A characteristic polynomial for the spin-1 XXZ model on a tetrahedron

The bonds ⟨ij⟩ are 1–2, 1–3, 1–4, 2–3, 2–4, 3–4. H = Σ J [Δ SᵢᶻSⱼᶻ − SᵢˣSⱼˣ − SᵢʸSⱼʸ], in the sector whose total Sᶻ is N below its maximum. Enclose the lowest eigenvalue E₀ for
  (a) N = 4; J = 2; Δ = −2
  (b) N = 4; J = 2; Δ = 1
  (c) N = 4; J = 2; Δ = 3
  (d) N = 4; J = 2; Δ = 2

Bounds are rounded outwards (lower ones down, upper ones up). Percentages come from the rounded numbers as printed.

(a) Label each site by its number m of steps down from Sᶻ = 1, and write each coefficient as ψ times the root of the product of the binomial coefficients C(2, m). No off-diagonal element is positive, so by Perron–Frobenius some ground state is nonnegative and has every symmetry. Up to the site permutations (1 2 3 4) and (1 2), and flipping all spins, the amplitudes (with their weights) are ψ₁ on 2200 (6), ψ₂ on 2110 (48), ψ₃ on 1111 (16). The weight w counts the configurations that share an amplitude, times that product. H is symmetric for the squared norm Σ wψ², and ⟨H⟩ = Σ wψ(Hψ)/Σ wψ². On the amplitudes, H acts as
  (Hψ)₁ = 8ψ₁ − 16ψ₂
  (Hψ)₂ = −2ψ₁ − 4ψ₂ − 4ψ₃
  (Hψ)₃ = −12ψ₂
The sums of the principal minors, size by size, are 8 − 4 = 4; −64 − 48 = −112; −384. So q(x) = det(x − H) = x³ − 4x² − 112x + 384.

Expand about a whole number just below the spectrum: q(−11 + u) = u³ − 37u² + 339u − 199. The roots u are real because H is Hermitian, and positive because the signs alternate. With cₖ the coefficient of uᵏ, Σ 1/u = −c₁/c₀ and Σ 1/u² = (c₁² − 2c₀c₂)/c₀², and each sum exceeds the term of the lowest root. Σ 1/u = 339/199 gives E₀ ≥ −10.4130 (Newton's step), and Σ 1/u² = (339² − 2·199·37)/199² gives E₀ ≥ −11 + 199/√100195 ≥ −10.3714. The quotient of the sums is a weighted mean of the roots, so E₀ ≤ −11 + 339·199/100195 ≤ −10.3267. The trial state ψ = (5, 6, 7) has Hψ = (−56, −62, −72) and ⟨H⟩ = (−1680 − 17856 − 8064)/(150 + 1728 + 784) ≤ −10.3681.

Hence −10.3714 ≤ E₀ ≤ −10.3681, a gap of 0.032% of the trial energy's depth below the best unsymmetrized configuration (at 0). Numerically (uncertified) E₀ ≈ −10.37046, so the upper bound has 72% of the slack.

(b) Now
  (Hψ)₁ = −4ψ₁ − 16ψ₂
  (Hψ)₂ = −2ψ₁ − 10ψ₂ − 4ψ₃
  (Hψ)₃ = −12ψ₂
The minors add to −4 − 10 = −14; 8 − 48 = −40; 192. So q(x) = x³ + 14x² − 40x − 192.

Now q(−16 + u) = u³ − 34u² + 280u − 64. Σ 1/u = 35/8 gives E₀ ≥ −15.7715, and Σ 1/u² = (280² − 2·64·34)/64² gives E₀ ≥ −16 + 64/√74048 ≥ −15.7649. Their quotient gives E₀ ≤ −16 + 280·64/74048 ≤ −15.7579. The trial state ψ = (7, 5, 4) has Hψ = (−108, −80, −60) and ⟨H⟩ = (−4536 − 19200 − 3840)/(294 + 1200 + 256) ≤ −15.7577.

Hence −15.7649 ≤ E₀ ≤ −15.7579, a gap of 0.060% of the upper bound's depth below the best unsymmetrized configuration (at −4). Numerically E₀ ≈ −15.76476, so the upper bound has 98% of the slack.

(c) Now
  (Hψ)₁ = −12ψ₁ − 16ψ₂
  (Hψ)₂ = −2ψ₁ − 14ψ₂ − 4ψ₃
  (Hψ)₃ = −12ψ₂
The minors add to −12 − 14 = −26; 136 − 48 = 88; 576. So q(x) = x³ + 26x² + 88x − 576.

Now q(−21 + u) = u³ − 37u² + 319u − 219. Σ 1/u = 319/219 gives E₀ ≥ −20.3135, and Σ 1/u² = (319² − 2·219·37)/219² gives E₀ ≥ −21 + 219/√85555 ≥ −20.2513. Their quotient gives E₀ ≤ −21 + 319·219/85555 ≤ −20.1834. The trial state ψ = (10, 5, 3) has Hψ = (−200, −102, −60) and ⟨H⟩ = (−12000 − 24480 − 2880)/(600 + 1200 + 144) = −1640/81 ≤ −20.2469.

Hence −20.2513 ≤ E₀ ≤ −20.2469, a gap of 0.053% of the trial energy's depth below the best unsymmetrized configuration (at −12). Numerically E₀ ≈ −20.24947, so the upper bound has 58% of the slack.

(d) Now
  (Hψ)₁ = −8ψ₁ − 16ψ₂
  (Hψ)₂ = −2ψ₁ − 12ψ₂ − 4ψ₃
  (Hψ)₃ = −12ψ₂
The minors add to −8 − 12 = −20; 64 − 48 = 16; 384. So q(x) = x³ + 20x² + 16x − 384.

Now q(−18 + u) = u³ − 34u² + 268u − 24. Σ 1/u = 67/6 gives E₀ ≥ −17.9105, and Σ 1/u² = (268² − 2·24·34)/24² gives E₀ ≥ −18 + 24/√70192 ≥ −17.9095. Their quotient gives E₀ ≤ −18 + 268·24/70192 ≤ −17.9083. The trial state ψ = (5, 3, 2) has Hψ = (−88, −54, −36) and ⟨H⟩ = (−2640 − 7776 − 1152)/(150 + 432 + 64) = −5784/323 ≤ −17.9071.

Hence −17.9095 ≤ E₀ ≤ −17.9083, a gap of 0.012% of the upper bound's depth below the best unsymmetrized configuration (at −8). Numerically E₀ ≈ −17.90941, so the upper bound has 93% of the slack.